Hydrogen in a lens-shaped cavity

Hard paraboloids keep an electron to r + z < 1 and r − z < 6, with H = −½∇² − 1/r, in atomic units. Enclose E, the lowest level with L_z = 0, in the 3D continuum.

Bounds are rounded outwards (lower ones down, upper ones up), as are the least and greatest ratios before they are added. Gaps come from the printed numbers.

The cavity runs from z = −3 to 0.5, so the free atom gives E ≥ −0.5. The ball of radius 0.5 about the nucleus fits inside, so a local-energy bound in it gives E ≤ 14.75. The ball of radius 3.5 contains the cavity, so a local-energy bound in it gives E ≥ −0.4644.

With ξ = r + z, η = r − z and ψ = f(ξ)g(η), r(H − ε)ψ/ψ = α(ξ) + β(η) − 1, where
  αf = −ξf″ − f′ − ½εξf,
  βg = −ηg″ − g′ − ½εηg.
For positive f and g that vanish at the wall, min α + min β ≥ 1 proves E ≥ ε, and max α + max β ≤ 1 proves E ≤ ε, since (H − ε)ψ/ψ then has one sign (Barta). Put ξ = t in f and η = 6t in g, with derivatives in t from now on. When a quotient's numerator and denominator are expanded in t^j(1 − t)^(n − j), it is a weighted mean of the ratios of their coefficients.

At ε = 0.66:
  αf = −t f″ − f′ − 0.33t f, and a finite α needs f″(1) = −f′(1),
  f = (1 − t)(31 − 12t + t²) = 31 − 43t + 13t² − t³,
  α = (43 − 19.23t + 3.96t² − 0.33t³)/(31 − 12t + t²),
  with ratios 43/31 ≈ 1.3871, 109.77/81 ≈ 1.3552, 94.5/70 ≈ 1.3500, 27.4/20 ≈ 1.3700.
  3βg = −0.5t g″ − 0.5g′ − 5.94t g, and a finite β needs g″(1) = −g′(1),
  g = (1 − t)(3 + 9t + 2t² − 4t³ − 6t⁴ + 5t⁵ − t⁶) = 3 + 6t − 7t² − 6t³ − 2t⁴ + 11t⁵ − 6t⁶ + t⁷,
  β = (−3 − 6.82t − 15.46t² + 42.12t³ − 59.74t⁴ + 60.14t⁵ − 29.7t⁶ + 5.94t⁷)/[3(3 + 9t + 2t² − 4t³ − 6t⁴ + 5t⁵ − t⁶)],
  with ratios −3/9 ≈ −0.3333, −27.82/90 ≈ −0.3091, −119.38/357 ≈ −0.3344, −242.48/738 ≈ −0.3286, −287.26/849 ≈ −0.3384, −186.26/543 ≈ −0.3430, −59.38/180 ≈ −0.3299, −6.52/24 ≈ −0.2717.
Since 1.350 − 0.344 > 1, E ≥ 0.66.

At ε = 0.74:
  αf = −t f″ − f′ − 0.37t f,
  f = (1 − t)(25 − 10t + t²) = 25 − 35t + 11t² − t³,
  α = (35 − 18.25t + 3.7t² − 0.37t³)/(25 − 10t + t²),
  with ratios 35/25 ≈ 1.4000, 86.75/65 ≈ 1.3346, 72.2/56 ≈ 1.2893, 20.08/16 ≈ 1.2550.
  3βg = −0.5t g″ − 0.5g′ − 6.66t g,
  g = (1 − t)(5 + 18t + 8t² − 13t³ − 7t⁴ + 5t⁵) = 5 + 13t − 10t² − 21t³ + 6t⁴ + 12t⁵ − 5t⁶,
  β = (−6.5 − 19.8t − 11.88t² + 6.72t³ − 3.42t⁴ + 46.62t⁵ − 33.3t⁶)/[3(5 + 18t + 8t² − 13t³ − 7t⁴ + 5t⁵)],
  with ratios −6.5/15 ≈ −0.4333, −58.8/144 ≈ −0.4083, −208.38/519 ≈ −0.4015, −368.8/897 ≈ −0.4111, −350.04/771 ≈ −0.4540, −125.58/312 ≈ −0.4025, −21.56/48 ≈ −0.4492.
Since 1.400 − 0.401 < 1, E ≤ 0.74.

Polynomials fitted to flatten α and β do better, and are checked exactly. Numerical solutions guide the fits and each ε. The ranges are taken at ε ≈ E, and gaps are relative to the rise 1.20 above the free level. Degree 2 gave no enclosure.
degree | range of α | range of β | lower | upper | relative gap | seconds
3 | 0.025 | 0.38 | 0.46 | 0.95 | 0.41 | 0.2
4 | 0.0015 | 0.20 | 0.61 | 0.83 | 0.18 | 0.2
6 | 1.4e-6 | 0.0053 | 0.6941 | 0.6986 | 0.0038 | 0.1
8 | 6.4e-10 | 7.0e-5 | 0.696291 | 0.696350 | 4.9e-5 | 0.2
11 | 2.0e-15 | 8.9e-8 | 0.696320414 | 0.696320489 | 6.3e-8 | 0.2
α and β approach the separation constants 1.369 and −0.369 (uncertified).

Varying the limit on r + z:
limit on r + z | lower | upper
0.7 | 1.17846 | 1.17847
0.9 | 0.83037 | 0.83038
1 | 0.69632 | 0.69633
1.4 | 0.30465 | 0.30466